Exactly solvable pieces for the SU(3) Heisenberg model on the Kekulé honeycomb lattice, J = (1, 1/2)

SU(3) spins, each with three colours, sit on the infinite Kekulé honeycomb lattice. Its 2D cell has six sites (A1 to A6), and A6(0,−1) is A6 shifted by (0,−1) cells. Each cell's nine bonds form two symmetry classes:
class 1, J₁ = 1: A1–A2, A1–A4, A2–A3, A3–A6, A4–A5, A5–A6 (making hexagons)
class 2, J₂ = 1/2: A1–A6(0,−1), A2–A5(1,−1), A3–A4(1,0) (making dimers)
H = Σ J Pᵢⱼ counts each bond once, and Pᵢⱼ swaps two sites' colours. Bound the ground-state energy per site, e.

Decimal bounds are rounded outwards (lower ones down, upper ones up). Gaps and percentages come from the printed numbers.

Let pₖ be the mean of ⟨P⟩ over class k. The classes have 1 and 1/2 bonds per site, so e = p₁ + (1/4)p₂. An operator inequality on a small piece, averaged over its symmetry copies, constrains p₁ and p₂ in any state. Minimizing e under such constraints gives a lower bound. A piece's sites are numbered as listed. The sum C of all swaps within a set equals Σ (column − row) over the boxes of its Young diagram, which has at most three rows, and subsets' diagrams combine by the Littlewood–Richardson rule. Diagrams are given by row lengths, in the order of the C terms.

Single bonds allow −1 ≤ p₁, p₂ ≤ 1, so e ≥ −5/4, with the optimum p = (−1, −1).

Stars.
(a) On the three-arm star {A1, A2, A4, A6(0,−1)}, P₁₂+P₁₃+P₁₄ = C(1…4) − C(2…4) has minimum −2, at [2,1,1] [2,1] (C = −2, 0), and next −1, at [3,1] [3] (C = 2, 3). Its bonds 1–2, 1–3 (class 1) and 1–4 (class 2) give 2p₁ + p₂ ≥ −2, which the last optimum's −3 violates.
By p₁ ≥ −1 and (a), e = (1/2)p₁ + (1/4)(2p₁ + p₂) ≥ −1/2 − 1/2 = −1, now at p = (−1, 0).

Trial states give upper bounds.
A group of n sites, antisymmetrized in n colours, has P = −1 inside. Between groups of n and m sites with s colours in common, ⟨P⟩ = s/(nm).
Colour {A1, A2} with 1,2, {A3, A6} with 2,3 and {A4, A5} with 1,3, and repeat in every cell. Then p₁ = (3 × (−1) + 3 × 1/4)/6 = −3/8 and p₂ = 1/4, so e ≤ −5/16 = −0.3125.
Colour {A1, A2, A3} with 1,2,3 and {A4, A5, A6} with 1,2,3, and repeat in every cell. Then p₁ = (4 × (−1) + 2 × 1/3)/6 = −5/9 and p₂ = 1/3, so e ≤ −17/36 < −0.4722.
Random colours have e = 5/12, and the second state gains 8/9 on that.

Each row keeps the pieces above it, except in the last column. Gaps run from the exact fractions above to the −17/36 of the second state, relative to that gain.
pieces added | inequalities kept for these pieces (the strongest for each left side) | e ≥ | gap | e ≥ from these and single bonds
single bonds | 4 | −1.2500 | 88% | −1.2500
stars | 3 | −1.0000 | 59% | −1.0000
Of the inequalities kept in all rows together, two aren't printed above, as no bound in the table needs them.

So −1.0000 ≤ e ≤ −0.4722. The second state leaves slack 4/9 in p₁ ≥ −1 and 11/9 in (a). Multiplied by 1/2 and 1/4, that is 42% and 58% of the gap of 19/36. With e ≤ −17/36, the inequalities above force p₁ ≤ −0.222. Separable pairs have p₁ ≥ 0, so there are entangled bonds in class 1.

Varying J₂ alone needs no new inequality. The bound is then a broken line:
J₂ | optimal p | e ≥
0 to 1 | (−1, 0) | −1
1 to 2 | (−1/2, −1) | −1/2 − (1/2)J₂